Combining N-representability conditions on a budget: 8 electrons in 6 orbitals of the molecule CC=NNN with its C1–C2 bond stretched to 3.00 Å

The molecule C₂H₇N₃ (SMILES CC=NNN, with its heavy atoms numbered from the left), with its C1–C2 bond stretched from 1.49 to 3.00 Å. Bond lengths in Å: C2–N3 1.27. We keep 8 electrons in 6 delocalized RHF/6-31G orbitals, named by their main parts, and freeze the other 32. Filled in the mean field: 1 = sp(N3) + sp(N4) − π(C2–N3), 2 = sp(N3), 3 = sp(N4) + π(C2–N3), 4 = σ(C1–C2). Empty: 5 = σ*(C1–C2), 6 = π*(C2–N3).

H = Σ h_pq E_pq + ½ Σ (pq|rs)(E_pq E_rs − δ_qr E_ps), where E_pq = a_p†a_q + b_p†b_q, and a and b annihilate up and down electrons. Our bounds are for this finite model, defined by these rounded integrals, with h_pq = h_qp, (pq|rs) = (qp|rs) = (rs|pq) and all others zero. Repulsion integrals under 15 were replaced by their mean field. All energies are in millihartree.
h11 = −3005, h22 = −3246, h33 = −2722, h44 = −2168, h55 = −1969, h66 = −2708, h12 = −129, h13 = 189, h14 = 41, h15 = −35, h16 = −281, h23 = −48, h24 = 133, h25 = −53, h26 = 96, h34 = −44, h36 = 186, h45 = 510, h46 = 16
(11|11) = 487, (11|22) = 426, (11|33) = 418, (11|44) = 216, (11|55) = 208, (11|66) = 400, (22|22) = 658, (22|33) = 375, (22|44) = 267, (22|55) = 252, (22|66) = 475, (33|33) = 411, (33|44) = 259, (33|55) = 251, (33|66) = 413, (44|44) = 394, (44|55) = 400, (44|66) = 313, (55|55) = 442, (55|66) = 303, (66|66) = 522
(12|12) = 40, (13|13) = 138, (16|16) = 72, (23|23) = 25, (24|24) = 36, (25|25) = 24, (26|26) = 41, (36|36) = 113, (45|45) = 162, (46|46) = 21
(11|13) = 55, (11|16) = 33, (11|23) = −26, (11|24) = −42, (11|25) = 21, (11|34) = 22, (11|36) = −90, (11|45) = −70, (11|46) = −16, (22|12) = 61, (22|13) = −69, (22|14) = −28, (22|15) = 17, (22|16) = 101, (22|23) = 27, (22|24) = −85, (22|25) = 60, (22|26) = −52, (22|36) = −87, (22|45) = −93, (33|13) = 15, (33|36) = −18, (33|45) = −93, (44|12) = 16, (44|13) = −61, (44|23) = 15, (44|24) = 36, (44|25) = −25, (44|36) = 58, (44|45) = −27, (55|13) = −59, (55|23) = 15, (55|24) = 36, (55|25) = −24, (55|36) = 59, (55|45) = 15, (66|12) = 22, (66|13) = −90, (66|16) = 52, (66|23) = 27, (66|24) = −17, (66|26) = −16, (66|45) = −125
(12|13) = −42, (12|16) = 29, (12|24) = −15, (13|16) = −50, (13|23) = −36, (13|36) = −46, (13|45) = 32, (14|16) = −16, (16|24) = −30, (16|25) = 25, (16|26) = −15, (16|36) = −54, (23|26) = −21, (23|36) = 15, (24|25) = −28, (24|36) = 45, (25|36) = −36, (25|45) = 22, (26|36) = 20, (36|45) = −34, (46|56) = −16

What is the best lower bound on the energy E of the lowest singlet that we can find, if the conditions that we add to P, Q and G may cost 1500 in all? The variational 2-RDM (two-electron reduced density matrix) lower bound, or bootstrap, is a semidefinite program. Its unknowns are the one- and two-body moments (expectation values), and it minimizes ⟨H⟩ under conditions that the true state meets. The moments that it finds, the minimizer, need not be those of any state. They can be taken real, and averaged over spin rotations. We start with the sum rules ⟨N⟩ = 8, ⟨E_pq N⟩ = 8⟨E_pq⟩ and ⟨S²⟩ = 0, and with ⟨O†O⟩ ≥ 0 for every O that removes two electrons (the P condition), adds two (Q) or moves one (G).

For orbital 1, say, α1 = a1†a1, β1 = b1†b1, α1′ = 1 − α1, n1 = E11, m1 = 2 − n1, S1 is its spin, and z1 and s1 project on zero and single occupation. A configuration lists the number of electrons in each orbital. The upper bound comes from a trial state, here the lowest singlet eigenvector, at −13074.883. Its main configurations, with their weights rounded down, are 222200 81.6%, 222020 12.8%, 220202 1.8%, 121202 0.87%, 211211 0.47%, 222110 0.44%. Numbers are computed in floating point unless they are called proved. Proved bounds are rounded outwards. Unproved energies and gains can be off by 1 in their last digit, as we round them so that they add up. Working uses the printed numbers, an expectation value given without working uses the unrounded moments, and a 0 may be a small number rounded.

P, Q and G give −13078.812, which leaves a gap of 3.929. We show a few of the moments, rounded, in units of 10⁻⁴. We mostly pick ones that differ a lot from the trial state's, or that a test below depends on.
moment | meaning | trial state | minimizer
n6 | electrons in π*(C2–N3) | 874 | 988
z4 | σ(C1–C2) empty | 1345 | 1379
m4n5 | holes in σ(C1–C2) times electrons in σ*(C1–C2) | 5470 | 5583
n5n6 | electrons in σ*(C1–C2) times electrons in π*(C2–N3) | 324 | 501
S4·S6 | spin correlation of σ(C1–C2) and π*(C2–N3) | 0 | 24
E65² | a pair from σ*(C1–C2) to π*(C2–N3) | 138 | 448
E63E54 | electrons from orbital 3 to π*(C2–N3) and from σ(C1–C2) to σ*(C1–C2) | 627 | 989
Against the trial state, the minimizer changes the terms of H that move no electrons by +7.02. Among the others, it saves most on moving two electrons from orbital 3 and σ(C1–C2) to σ*(C1–C2) and π*(C2–N3) (−2.46), then two electrons from sp(N3) and orbital 3 to σ*(C1–C2) and π*(C2–N3) (−2.01), then a pair from σ(C1–C2) to π*(C2–N3) (−1.75).

Erdahl's T1 condition is ⟨O†O + OO†⟩ ≥ 0 for any sum O of products of three annihilators. The three-body terms cancel. T2 is like T1, but for products of a creator followed by two annihilators. The negative eigenvalues of the whole T1 matrix, over spin orbitals, add up to −772 in those units, with most weight on products of the orbitals 455 (13%), 346 (12%), 456 (11%) and 356 (9%). Those of T2 add up to −5331, led by 6†45 (6%), 5†36 (6%), 6†56 (5%) and 3†45 (5%).

To find the numbered tests, we scan thousands of simple inequalities at the minimizer, and pick a few that it breaks, favouring short ones with a large estimated gain.

(1) W = S4·S5 − 3 S4·S6 vanishes unless σ(C1–C2) has an unpaired electron. If only orbital 5 has one too, W ≥ −¾, and if only 6 has, W ≥ −¾. If both have, W is −½ in the quartet and ½ ± ½√13 in the doublets. So, rounding down, W ≥ −(11/8) s4.
⟨(11/8) s4 + S4·S5 − 3 S4·S6⟩ = (11/8)(61) + (−37) − 3(24) ≈ −25.1, which is impossible. The trial state gives 68. Mixing in 25.1/93.1 ≈ 27% of the trial state would repair it, so alone it can close at most that much of the gap.

(2) This tests the amplitude for moving a pair from σ*(C1–C2) to π*(C2–N3) with the T1 operators u = a4a5b5, v = a2a5b5 and w = a4a6b6, writing (u,v) for ⟨u†v + vu†⟩.
(u,u) = ⟨α4α5β5 + α4′α5′β5′⟩ = ⟨α4′ − α4′α5 − α4′β5 + α5β5⟩ = 1410 − 1408 − 1384 + 1382 = 0
(v,v) = ⟨α2α5β5 + α2′α5′β5′⟩ = ⟨α2′ − α2′α5 − α2′β5 + α5β5⟩ = 102 − 90 − 36 + 1382 = 1358
(w,w) = ⟨α4α6β6 + α4′α6′β6′⟩ = ⟨α4′ − α4′α6 − α4′β6 + α6β6⟩ = 1410 − 84 − 100 + 443 = 1669
(u,v) = ⟨−a4†a2 + a4†a2α5 + a4†a2β5⟩ = −(−86) + (−89) + (−96) = −99
(u,w) = ⟨a6†b6†b5a5⟩ = 224
(v,w) = 0
For O = 11u + v − w, (O,O) = 121(0) + 1358 + 1669 + 22(−99) − 22(224) − 2(0) = −4079, which is impossible. The trial state gives 1424.

(3) This tests the amplitude for moving a pair from σ*(C1–C2) to π*(C2–N3) with the T1 operators u = a4a5b5, v = a4a6b6 and w = a3b3a4.
(u,u) = ⟨α4α5β5 + α4′α5′β5′⟩ = ⟨α4′ − α4′α5 − α4′β5 + α5β5⟩ = 1410 − 1408 − 1384 + 1382 = 0
(v,v) = ⟨α4α6β6 + α4′α6′β6′⟩ = ⟨α4′ − α4′α6 − α4′β6 + α6β6⟩ = 1410 − 84 − 100 + 443 = 1669
(w,w) = ⟨α3β3α4 + α3′β3′α4′⟩ = ⟨1 − α3′ − β3′ − α4′ + α3′β3′ + α3′α4′ + β3′α4′⟩ = 10000 − 352 − 352 − 1410 + 233 + 43 + 56 = 8218
(u,v) = ⟨a6†b6†b5a5⟩ = 224
(u,w) = ⟨a5†b5†b3a3⟩ = −3
(v,w) = ⟨a6†b6†b3a3⟩ = −1462
For O = 20u − 3v − w, (O,O) = 400(0) + 9(1669) + 8218 − 120(224) − 40(−3) + 6(−1462) = −12293, which is impossible. The trial state gives 13859.

T2′ extends T2 by letting each of its two squares add its own single annihilators, on any of the same orbitals, to O. Braces limit O to some orbitals. Three sets in braces give the orbitals for each of O's three factors. Doublet or quartet limits O to that spin. We can ask that a few orbitals have a positive reduced density matrix, with only the electron numbers and spins that the other orbitals can complete. Its higher moments are new unknowns, shared with any other condition on those orbitals.
A condition's cost is its number of Lagrange multipliers: one for an equation or inequality, and r(r + 1)/2 for each spin block with r rows, which makes 2034 for P, Q and G. Its least eigenvalue is that of its matrix at the current minimizer, in the moments' units, with a row for each distinct product of operators. Its gain is the rise in the bound when we add it and solve again. A density matrix has a row for each allowed state. Higher moments are chosen to make the least eigenvalue as large as possible, even where kept conditions share them.
These are the candidates, each tried on its own. Some come from the tests. The others are of types drawn at random, with any orbitals picked from many choices for a large estimated gain, at this minimizer or at the one with another candidate added.
condition | cost | least eigenvalue | gain
(a) (1) alone | 1 | – | 0.043
(b) (3) with any coefficients | 6 | −34 | 0.197
(c) density matrices of {2,4,5}, {3,4,5} and {4,5,6} | 273 | −10 | 1.608
(d) T2 on {3,4,5,6}†{4}{3,5,6} | 378 | −42 | 0.507
(e) T2 on {4,5,6} | 423 | −89 | 0.414
(f) T2′ on {1,3,6} | 606 | −4.6 | 0.038
(g) T2′ on {4,5,6} | 606 | −125 | 0.768
(h) doublet T1 on {3,5,6}{2,3,4,6}{2,4,5,6} | 741 | −60 | 1.052

Do the gains add? We try some pairs.
conditions | cost | sum of their gains | gain together
(a) and (c) | 274 | 1.651 | 1.608
(a) and (g) | 607 | 0.811 | 0.768
(b) and (d) | 384 | 0.704 | 0.571
(b) and (e) | 429 | 0.611 | 0.522
(b) and (h) | 747 | 1.249 | 1.052
(c) and (e) | 696 | 2.022 | 1.608
(c) and (f) | 879 | 1.646 | 1.615
(c) and (h) | 1014 | 2.660 | 1.642
(d) and (e) | 801 | 0.921 | 0.545
(d) and (g) | 984 | 1.275 | 0.867
(d) and (h) | 1119 | 1.559 | 1.212
(f) and (g) | 1212 | 0.806 | 0.769
Of these pairs, (c) and (h) overlap most, by 1.018. No pair gains much more than its parts.

These are all the combinations that fit the budget and leave no room for another candidate.
conditions | cost | sum of their gains | gain together
(a), (b), (c), (d) and (e) | 1081 | 2.769 | 1.658
(a), (b), (c), (d) and (f) | 1264 | 2.393 | 1.664
(a), (b), (c), (d) and (g) | 1264 | 3.123 | 1.658
(a), (b), (c), (d) and (h) | 1399 | 3.407 | 1.682
(a), (b), (c), (e) and (f) | 1309 | 2.300 | 1.615
(a), (b), (c), (e) and (g) | 1309 | 3.030 | 1.608
(a), (b), (c), (e) and (h) | 1444 | 3.314 | 1.642
(a), (b), (c), (f) and (g) | 1492 | 2.654 | 1.615
(a), (b), (d), (e) and (f) | 1414 | 1.199 | 0.633
(a), (b), (d), (e) and (g) | 1414 | 1.929 | 0.875
(a), (b), (f) and (h) | 1354 | 1.330 | 1.061
(a), (b), (g) and (h) | 1354 | 2.060 | 1.222
We keep (a), (b), (c), (d) and (h). Adding up the separate gains would have made the same choice.

The gap is now 2.247. What is still wrong with the minimizer?
moment | meaning | trial state | minimizer
m2 | holes in sp(N3) | 147 | 187
n6 | electrons in π*(C2–N3) | 874 | 939
S3·S6 | spin correlation of orbital 3 and π*(C2–N3) | −49 | −68
E52E63 | electrons from sp(N3) to σ*(C1–C2) and from orbital 3 to π*(C2–N3) | 1234 | 1464
E63E54 | electrons from orbital 3 to π*(C2–N3) and from σ(C1–C2) to σ*(C1–C2) | 627 | 852
Against the trial state, the minimizer changes the terms of H that move no electrons by +4.64. Among the others, it saves most on moving two electrons from sp(N3) and orbital 3 to σ*(C1–C2) and π*(C2–N3) (−1.65), then two electrons from orbital 3 and σ(C1–C2) to σ*(C1–C2) and π*(C2–N3) (−1.53), then an electron from σ(C1–C2) to σ*(C1–C2) (−0.63).

The negative eigenvalues of T1 add up to −154, led by 266 (20%), 366 (12%), 166 (8%) and 456 (7%). Those of T2 add up to −1549, led by 3†26 (5%), 6†45 (4%), 2†36 (3%) and 4†45 (3%).

Leaving out each addition in turn would lose 0.000, 0.000, 0.470, 0.040 and 0.024. So (3) with any coefficients, for one, could now be dropped. For comparison, P, Q and G would leave 1.797 with all of T1 at a cost of 2695, or 0.207 with all of T2′ at a cost of 30201.

For the conditions that we kept, the Lagrange multipliers write H as a constant plus terms with nonnegative expectation values (a sum-of-squares certificate, too long to print). Rounding them and the trial state, checking in exact arithmetic and rounding the result outwards proves −13077.131 ≤ E ≤ −13074.883.
Evaluating the certificate in the trial state shows where the remaining gap is, rounded so as to add up: 0.137 in P, 0.443 in Q, 1.252 in G, 0.219 in the density matrices of {2,4,5}, {3,4,5} and {4,5,6}, 0.114 in T2 on {3,4,5,6}†{4}{3,5,6} and 0.082 in doublet T1 on {3,5,6}{2,3,4,6}{2,4,5,6}. The other conditions have under 0.001 each.